Cluster expansion of a lattice gas on the honeycomb lattice: how to share the energy among clusters

The infinite honeycomb lattice consists of the integer points (x, y) with x − y not divisible by 3, with metric R² = x² + xy + y². Each site has an occupation n = 0 or 1, and H = Σ V nᵢnⱼ + Σ W nᵢnⱼnₖ − Σ μ nᵢ, counting each pair once, with couplings labelled by symmetry class. W₁ acts on every image of the triangle (1,0), (2,0), (0,1) (3 per site). W₂ acts on every image of the right triangle (−1,0), (1,0), (0,1) (6 per site).

class | R² | example | pairs per site
1 | 1 | (1,0) to (0,1) | 3/2
2 | 3 | (2,0) to (0,1) | 3

Bound the ground-state energy per site, E₀, for (V₁, V₂, W₁, W₂, μ) = (4, 3, −1, 1, 25), (6, 1, 2, −1, 3) and (12, 5, 3, 1, 31).

Lower bounds given as decimals are rounded down. Gaps come from the printed bounds.

With spatial averages θ = ⟨n⟩, P = ⟨nᵢnⱼ⟩ and T = ⟨nᵢnⱼnₖ⟩, the energy per site is E = (3/2)V₁P₁ + 3V₂P₂ + 3W₁T₁ + 6W₂T₂ − μθ. If a cluster's energy ε averages to E over its symmetry images, then E₀ ≥ min ε. Equal shares divide each coefficient by the number of such terms in the cluster. Optimized shares, from a linear program, move weight between terms that are congruent under the lattice's symmetries. Consistent marginals also allow differences of congruent products that are not in H, which average to zero too. Every bound is checked exactly on all states. The clusters need not be nested, and a site's letter also stands for its value.

sites | cluster | terms in θ, P₁, P₂, T₁, T₂ | states up to symmetry
6 | a (1,0), b (2,0), c (0,1), d (2,1), e (0,2), f (1,2) | 6, 6, 6, 6, 12 | 13
7 | a (3,−2), b (1,−1), c (−1,0), d (1,0), e (2,0), f (0,1), g (1,2) | 7, 3, 9, 3, 6 | 40
8 | a (1,0), b (2,0), c (−1,1), d (0,1), e (2,1), f (3,1), g (0,2), k (1,2) | 8, 8, 10, 10, 12 | 88
10 | a (0,−1), b (1,−1), c (−1,0), d (1,0), e (2,0), f (−1,1), g (0,1), k (2,1), l (0,2), m (1,2) | 10, 11, 14, 14, 24 | 288
12 | a (0,−2), b (2,−2), c (0,−1), d (1,−1), e (−2,0), f (−1,0), g (1,0), k (2,0), l (−1,1), m (0,1), o (−2,2), p (0,2) | 12, 12, 18, 18, 24 | 430

The 7-site cluster can be checked by hand. The table below lists its states up to symmetry, with their sums of the terms in θ, P₁, P₂, T₁, T₂, and their energies.
For (4, 3, −1, 1, 25), equal shares for (θ, P₁, P₂, T₁, T₂) are (−25/7, 2, 1, −1, 1), which gives ε₁ ≥ −100/7. Adding (69/35)(a + c + g) − (43/35)(b + e + f) − (78/35)d − (3/5)(ab + ae + bc + cf + eg + fg) + (6/5)(be + bf + ef), which averages to 0, gives ε₁′ ≥ −53/5.
For (6, 1, 2, −1, 3), equal shares are (−3/7, 3, 1/3, 2, −1), which gives ε₂ ≥ −12/7. Adding (3/7)(a + c + g) − (9/28)(b + e + f) − (9/28)d − (5/24)(ab + ae + bc + cf + eg + fg) + (5/12)(be + bf + ef), which averages to 0, gives ε₂′ ≥ −3/4.
For (12, 5, 3, 1, 31), equal shares are (−31/7, 6, 5/3, 3, 1), which gives ε₃ ≥ −124/7. Adding (55/14)(a + c + g) − (18/7)(b + e + f) − (57/14)d − (7/6)(ab + ae + bc + cf + eg + fg) + (7/3)(be + bf + ef), which averages to 0, gives ε₃′ ≥ −10.

abcdefg | sums of its terms | 7ε₁ | 5ε₁′ | 21ε₂ | 8ε₂′ | 21ε₃ | 2ε₃′
0000000 | 0, 0, 0, 0, 0 | 0 | 0 | 0 | 0 | 0 | 0
0000001 | 1, 0, 0, 0, 0 | −25 | −8 | −9 | 0 | −93 | −1
0000010 | 1, 0, 0, 0, 0 | −25 | −24 | −9 | −6 | −93 | −14
0000011 | 2, 0, 1, 0, 0 | −43 | −30 | −11 | −5 | −151 | −14
0000110 | 2, 0, 1, 0, 0 | −43 | −37 | −11 | −6 | −151 | −20
0000111 | 3, 0, 3, 0, 0 | −54 | −41 | −6 | −4 | −174 | −19
0001000 | 1, 0, 0, 0, 0 | −25 | −29 | −9 | −6 | −93 | −17
0001001 | 2, 0, 0, 0, 0 | −50 | −37 | −18 | −6 | −186 | −18
0001010 | 2, 1, 0, 0, 0 | −36 | −43 | 45 | 12 | −60 | −19
0001011 | 3, 1, 1, 0, 1 | −47 | −44 | 22 | 5 | −97 | −17
0001110 | 3, 2, 1, 1, 0 | −47 | −51 | 148 | 52 | 71 | −7
0001111 | 4, 2, 3, 1, 2 | −44 | −45 | 111 | 38 | 90 | −2
0010001 | 2, 0, 0, 0, 0 | −50 | −16 | −18 | 0 | −186 | −2
0010011 | 3, 0, 2, 0, 0 | −61 | −36 | −13 | −4 | −209 | −14
0010100 | 2, 0, 0, 0, 0 | −50 | −32 | −18 | −6 | −186 | −15
0010101 | 3, 0, 1, 0, 0 | −68 | −38 | −20 | −5 | −244 | −15
0010110 | 3, 0, 2, 0, 0 | −61 | −43 | −13 | −5 | −209 | −20
0010111 | 4, 0, 4, 0, 0 | −72 | −47 | −8 | −3 | −232 | −19
0011001 | 3, 0, 0, 0, 0 | −75 | −45 | −27 | −6 | −279 | −19
0011011 | 4, 1, 2, 0, 2 | −58 | −45 | −1 | −2 | −134 | −15
0011100 | 3, 1, 0, 0, 0 | −61 | −51 | 36 | 12 | −153 | −20
0011101 | 4, 1, 1, 0, 1 | −72 | −52 | 13 | 5 | −190 | −18
0011110 | 4, 2, 2, 1, 1 | −58 | −52 | 125 | 45 | 34 | −5
0011111 | 5, 2, 4, 1, 3 | −55 | −46 | 88 | 31 | 53 | 0
0100110 | 3, 0, 3, 0, 0 | −54 | −39 | −6 | 0 | −174 | −18
0100111 | 4, 0, 5, 0, 0 | −65 | −43 | −1 | 2 | −197 | −17
0101110 | 4, 3, 3, 3, 0 | −58 | −53 | 300 | 114 | 300 | 19
0101111 | 5, 3, 5, 3, 2 | −55 | −47 | 263 | 100 | 319 | 24
0110101 | 4, 0, 3, 0, 0 | −79 | −49 | −15 | −4 | −267 | −20
0110111 | 5, 0, 7, 0, 0 | −76 | −47 | 4 | 4 | −220 | −16
0111101 | 5, 2, 3, 1, 2 | −69 | −53 | 102 | 38 | −3 | −3
0111111 | 6, 3, 7, 3, 4 | −52 | −41 | 226 | 86 | 338 | 29
1010001 | 3, 0, 0, 0, 0 | −75 | −24 | −27 | 0 | −279 | −3
1010011 | 4, 0, 2, 0, 0 | −86 | −44 | −22 | −4 | −302 | −15
1010111 | 5, 0, 5, 0, 0 | −90 | −53 | −10 | −2 | −290 | −19
1011001 | 4, 0, 0, 0, 0 | −100 | −53 | −36 | −6 | −372 | −20
1011011 | 5, 1, 2, 0, 2 | −83 | −53 | −10 | −2 | −227 | −16
1011111 | 6, 2, 5, 1, 4 | −66 | −47 | 65 | 24 | 16 | 2
1110111 | 6, 0, 9, 0, 0 | −87 | −51 | 9 | 6 | −243 | −15
1111111 | 7, 3, 9, 3, 6 | −49 | −35 | 189 | 72 | 357 | 34

For (4, 3, −1, 1, 25), take vacancies only where y ≡ 0 mod 3 (6-site √3×√3 cell). Its moments (θ, P₁, P₂, T₁, T₂) are (2/3, 4/9, 1/3, 2/9, 2/9), so E₀ ≤ −31/3. The table gives a lowest state of each cluster under equal shares, and its lower bounds. Gaps, in brackets, are relative to the ordering energy (a uniformly random configuration’s energy minus this one’s), −67/8 + 31/3 = 47/24. Consistent marginals gain nothing over optimized shares on these clusters. An entry “same” repeats the bound to its left.

sites | lowest state | equal | optimized
6 | 001111 | −32/3 (17%) | same
7 | 1011001 | −100/7 (202%) | −53/5 (14%)
8 | 00111111 | −58/5 (65%) | −31/3
10 | 1110110111 | −140/11 (122%) | −31/3
12 | 110011110011 | −38/3 (119%) | −31/3

So E₀ = −31/3. On 7 sites equal shares pick 1011001, which, averaged over the cluster's symmetries, gives ⟨b⟩ = 0 but ⟨a⟩ = 1, although these are congruent.

For (6, 1, 2, −1, 3), take particles only at (0,1), (2,1), with periods (2,2), (−2,4) (8-site 2×2 cell). Its moments are (1/4, 0, 0, 0, 0), so E₀ ≤ −3/4. Gaps, in brackets, are relative to the ordering energy, 3/2 + 3/4 = 9/4. Consistent marginals gain nothing over optimized shares on these clusters.

sites | lowest state | equal | optimized
6 | 001100 | −1 (11%) | same
7 | 1011001 | −12/7 (43%) | −3/4
8 | 01100110 | −9/10 (6.7%) | −3/4
10 | 0010100010 | −9/10 (6.7%) | −3/4
12 | 110010010011 | −3/2 (33%) | −3/4

So E₀ = −3/4.

For (12, 5, 3, 1, 31), take particles only where 4x − y ≡ 1, 2, 4, 11 mod 12 (8-site cell). Its moments are (1/2, 1/6, 1/6, 0, 1/12), so E₀ ≤ −19/2. Gaps, in brackets, are relative to the ordering energy, −43/8 + 19/2 = 33/8. Consistent marginals gain nothing over optimized shares on these clusters.

sites | lowest state | equal | optimized
6 | 001100 | −31/3 (20%) | same
7 | 1011001 | −124/7 (199%) | −10 (12%)
8 | 01100110 | −25/2 (73%) | −19/2
10 | 0110010101 | −10.906 (34%) | −19/2
12 | 110010010011 | −31/2 (145%) | −19/2

So E₀ = −19/2.

The linear programs for the two largest clusters took 0.1 s on 10 sites and 0.2 s on 12 sites.